Delsarte–Yudin bounds for 39 particles on the sphere S³ with the flat-topped repulsion exp(−r⁸)

N = 39 classical particles lie on the unit sphere in ℝ⁴, and r is the chord between two. The energy E sums exp(−r⁸) over all 741 pairs, and E₀ is its minimum. Particles may coincide.

Bounds are rounded outwards (lower ones down, upper ones up). Gaps and the slack on the trial come from the printed bounds, and shares of the slack are rounded so that they add up.

Write exp(−r⁸) as f(t), with t = x·y = 1 − r²/2. The zonal polynomials of S³ are P₁ = t, P₂ = (4t² − 1)/3, P₃ = 2t³ − t, P₄ = (16t⁴ − 12t² + 1)/5, P₅ = (16t⁵ − 16t³ + 3t)/3, … By the addition theorem, each structure factor S_k = 1 + (2/39) Σ_pairs P_k(t) is a sum of squares. For h = Σ c_k P_k,
E = 760.5 c₀ − 19.5 h(1) + Σ_pairs (f − h) + 19.5 Σ_(k≥1) c_k S_k,
so E₀ ≥ 760.5 c₀ − 19.5 h(1) if h ≤ f and c₁, c₂, … ≥ 0. Numerically f = 0.174 + 0.489 P₁ + 0.561 P₂ + 0.251 P₃ − 0.183 P₄ − 0.369 P₅ − 0.202 P₆ + … The negative P₄ term rules out h = f.

Linear programs find h, and interval arithmetic proves h ≤ f. The dual optimum (uncertified) gives a particle w partners at each contact point t, and its first negative S_k shows the least degree worth trying next. Up to degree 1 nothing beats h = 0 noticeably.
degree | t (w) with w ≥ 0.01 | f(t) | lower bound | next S_k ≤ −0.002 (k ≤ 20) | seconds
2 | −1 (7.4), 0.209 (30.6) | <10⁻¹², 0.002 | 1.1 | S₃ = −12 | 0.03
3 | −0.591 (15.1), 0.299 (21.3), 1 (1.6) | <10⁻¹², 0.021, 1 | 39.08 | S₄ = −0.96 | 0.03
4 | −0.608 (14.4), 0.274 (21.8), 1 (1.8) | <10⁻¹², 0.012, 1 | 39.84 | S₇ = −1.4 | 0.04
7 | −0.685 (7.9), −0.445 (7.8), 0.299 (20.7), 1 (1.7) | <10⁻¹², <10⁻¹², 0.021, 1 | 40.93 | – | 0.04

The best of 300 descents puts the particles on 12 sites, to within r = 0.02: 3 sites holding 4 and 9 sites holding 3. Between sites t runs from −0.772 to 0.263. Its S_k start 0.051, 0.12, 0.051, 2.8, 8.5, 3.1. Its verified energy gives 40.93 ≤ E₀ ≤ 47.12. Relative to the upper bound, the gap is 98% at degree 2, 17% at 3, 15% at 4 and 13% at 7.

A short certificate is exactly
h = 0.0789 + 0.267 P₁ + 0.331 P₂ + 0.252 P₃ + 0.005 P₄ + 0.066 P₇,
with h ≤ f proved on 13 subintervals. It has h(1) = 0.9999 against f(1) = 1, so E₀ ≥ 40.50. Its slack on the trial is 6.62. From unrounded values, the S_k supply 32.4% of that, including S₁ (4.0%), S₂ (12.0%), S₃ (3.8%), S₄ (4.1%) and S₇ (8.5%). The table shares out the rest, assigning the trial's pairs to the nearest local minimum of f − h.
t | P₁, P₂, P₃, P₄, P₇ | f | h | pairs | share of slack
−0.689 | −0.689, 0.3, 0.035, −0.218, −0.035 | <10⁻¹² | −0.0005 | 217 | 5.6%
−0.447 | −0.447, −0.067, 0.268, −0.152, −0.075 | <10⁻¹² | −0.0007 | 54 | 2.1%
0.299 | 0.299, −0.214, −0.246, 0.011, −0.086 | 0.0210 | 0.0204 | 425 | 59.8%
1 | 1, 1, 1, 1, 1 | 1.0000 | 0.9999 | 45 | 0.1%

The same h gives E₀ ≥ 0.03945N² − 0.49995N for every N.
N | lower | trial's sites × occupancy | upper
37 | 35.50 | 10×3 + 3×2 + 1×1 | 40.31
38 | 37.96 | 2×4 + 6×3 + 6×2 | 43.77
39 | 40.50 | 3×4 + 9×3 | 47.12
40 | 43.12 | 12×3 + 2×2 | 47.48
41 | 45.81 | 2×4 + 9×3 + 3×2 | 51.39

Must particles come close? If all pairs have r ≥ r₀, h ≤ f is only needed there, and degree 20 gives E ≥ 41.55 for r₀ = 0.1, E ≥ 43.74 for r₀ = 0.2 and E ≥ 50.42 for r₀ = 0.3. The last exceeds the upper bound, so every ground state has a pair with r < 0.3.